Supersymmetric fermions on a graph of seven sites and ten bonds

Spinless fermions may not occupy both ends of a bond, and the bonds are 1–2, 1–3, 2–3, 2–4, 2–5, 3–4, 3–5, 4–5, 5–6, 6–7. Pᵢ projects on the states with all neighbours of i empty, and H = Σᵢ λᵢ²Pᵢ + Σ λᵢλⱼ(Pᵢc†ᵢcⱼPⱼ + h.c.), the second sum over bonds. Find the lowest eigenvalue E₀, and the particle numbers N at which it occurs, for
  (a) λ = (2, 3, 3, 1, 2, 2, 3)
  (b) λ = (1, 1, 1, 1, 1, 1, 1)
  (c) λ = (2, 2, 2, 1, 2, 1, 1)
  (d) λ = (3, 1, 3, 2, 3, 1, 2)

(a) Q = Σ λᵢcᵢPᵢ has Q² = 0 and QQ† + Q†Q = H. So H ≥ 0, and Q pairs every state of positive energy with one of the other parity. Counting configurations by N gives Witten's index 1 − 7 + 11 − 3 = 2, so E₀ = 0. With kets listing the occupied sites, created in ascending order, Q|i⟩ = λᵢ|∅⟩ and
  Q|14⟩ = −|1⟩ + 2|4⟩; Q|15⟩ = −2|1⟩ + 2|5⟩; Q|16⟩ = −2|1⟩ + 2|6⟩; Q|17⟩ = −3|1⟩ + 2|7⟩; Q|26⟩ = −2|2⟩ + 3|6⟩; Q|27⟩ = −3|2⟩ + 3|7⟩; Q|36⟩ = −2|3⟩ + 3|6⟩; Q|37⟩ = −3|3⟩ + 3|7⟩; Q|46⟩ = −2|4⟩ + |6⟩; Q|47⟩ = −3|4⟩ + |7⟩; Q|57⟩ = −3|5⟩ + 2|7⟩
  Q|146⟩ = 2|14⟩ − |16⟩ + 2|46⟩; Q|147⟩ = 3|14⟩ − |17⟩ + 2|47⟩; Q|157⟩ = 3|15⟩ − 2|17⟩ + 2|57⟩
On N = 1 to 3, Q has the ranks 1, 6, 3, whatever the λ, as rescaling each ket by the product of its λᵢ shows. A sector has as many zero-energy states as configurations, minus the ranks of Q into it and out of it. At N = 2 the number of zero-energy states is 11 − 6 − 3 = 2, such as 3|26⟩ − 2|27⟩ − 3|36⟩ + 2|37⟩. On that state Q gives the coefficients −6 + 6 on |2⟩, 6 − 6 on |3⟩, 9 − 9 on |6⟩, −6 + 6 on |7⟩, and Q† finds no free site. All these sums vanish. So E₀ = 0, and it occurs only at N = 2.

(b) Now
  Q|14⟩ = −|1⟩ + |4⟩; Q|15⟩ = −|1⟩ + |5⟩; Q|16⟩ = −|1⟩ + |6⟩; Q|17⟩ = −|1⟩ + |7⟩; Q|26⟩ = −|2⟩ + |6⟩; Q|27⟩ = −|2⟩ + |7⟩; Q|36⟩ = −|3⟩ + |6⟩; Q|37⟩ = −|3⟩ + |7⟩; Q|46⟩ = −|4⟩ + |6⟩; Q|47⟩ = −|4⟩ + |7⟩; Q|57⟩ = −|5⟩ + |7⟩
  Q|146⟩ = |14⟩ − |16⟩ + |46⟩; Q|147⟩ = |14⟩ − |17⟩ + |47⟩; Q|157⟩ = |15⟩ − |17⟩ + |57⟩
On N = 1 to 3, Q has the ranks 1, 6, 3. At N = 2 the number of zero-energy states is 11 − 6 − 3 = 2, such as |26⟩ − |27⟩ − |36⟩ + |37⟩. On that state Q gives the coefficients −1 + 1 on |2⟩, 1 − 1 on |3⟩, 1 − 1 on |6⟩, −1 + 1 on |7⟩, and Q† finds no free site. All these sums vanish. So E₀ = 0, and it occurs only at N = 2.

(c) Now
  Q|14⟩ = −|1⟩ + 2|4⟩; Q|15⟩ = −2|1⟩ + 2|5⟩; Q|16⟩ = −|1⟩ + 2|6⟩; Q|17⟩ = −|1⟩ + 2|7⟩; Q|26⟩ = −|2⟩ + 2|6⟩; Q|27⟩ = −|2⟩ + 2|7⟩; Q|36⟩ = −|3⟩ + 2|6⟩; Q|37⟩ = −|3⟩ + 2|7⟩; Q|46⟩ = −|4⟩ + |6⟩; Q|47⟩ = −|4⟩ + |7⟩; Q|57⟩ = −|5⟩ + 2|7⟩
  Q|146⟩ = |14⟩ − |16⟩ + 2|46⟩; Q|147⟩ = |14⟩ − |17⟩ + 2|47⟩; Q|157⟩ = |15⟩ − 2|17⟩ + 2|57⟩
On N = 1 to 3, Q has the ranks 1, 6, 3. At N = 2 the number of zero-energy states is 11 − 6 − 3 = 2, such as |26⟩ − |27⟩ − |36⟩ + |37⟩. On that state Q gives the coefficients −1 + 1 on |2⟩, 1 − 1 on |3⟩, 2 − 2 on |6⟩, −2 + 2 on |7⟩, and Q† finds no free site. All these sums vanish. So E₀ = 0, and it occurs only at N = 2.

(d) Now
  Q|14⟩ = −2|1⟩ + 3|4⟩; Q|15⟩ = −3|1⟩ + 3|5⟩; Q|16⟩ = −|1⟩ + 3|6⟩; Q|17⟩ = −2|1⟩ + 3|7⟩; Q|26⟩ = −|2⟩ + |6⟩; Q|27⟩ = −2|2⟩ + |7⟩; Q|36⟩ = −|3⟩ + 3|6⟩; Q|37⟩ = −2|3⟩ + 3|7⟩; Q|46⟩ = −|4⟩ + 2|6⟩; Q|47⟩ = −2|4⟩ + 2|7⟩; Q|57⟩ = −2|5⟩ + 3|7⟩
  Q|146⟩ = |14⟩ − 2|16⟩ + 3|46⟩; Q|147⟩ = 2|14⟩ − 2|17⟩ + 3|47⟩; Q|157⟩ = 2|15⟩ − 3|17⟩ + 3|57⟩
On N = 1 to 3, Q has the ranks 1, 6, 3. At N = 2 the number of zero-energy states is 11 − 6 − 3 = 2, such as 6|26⟩ − 3|27⟩ − 2|36⟩ + |37⟩. On that state Q gives the coefficients −6 + 6 on |2⟩, 2 − 2 on |3⟩, 6 − 6 on |6⟩, −3 + 3 on |7⟩, and Q† finds no free site. All these sums vanish. So E₀ = 0, and it occurs only at N = 2.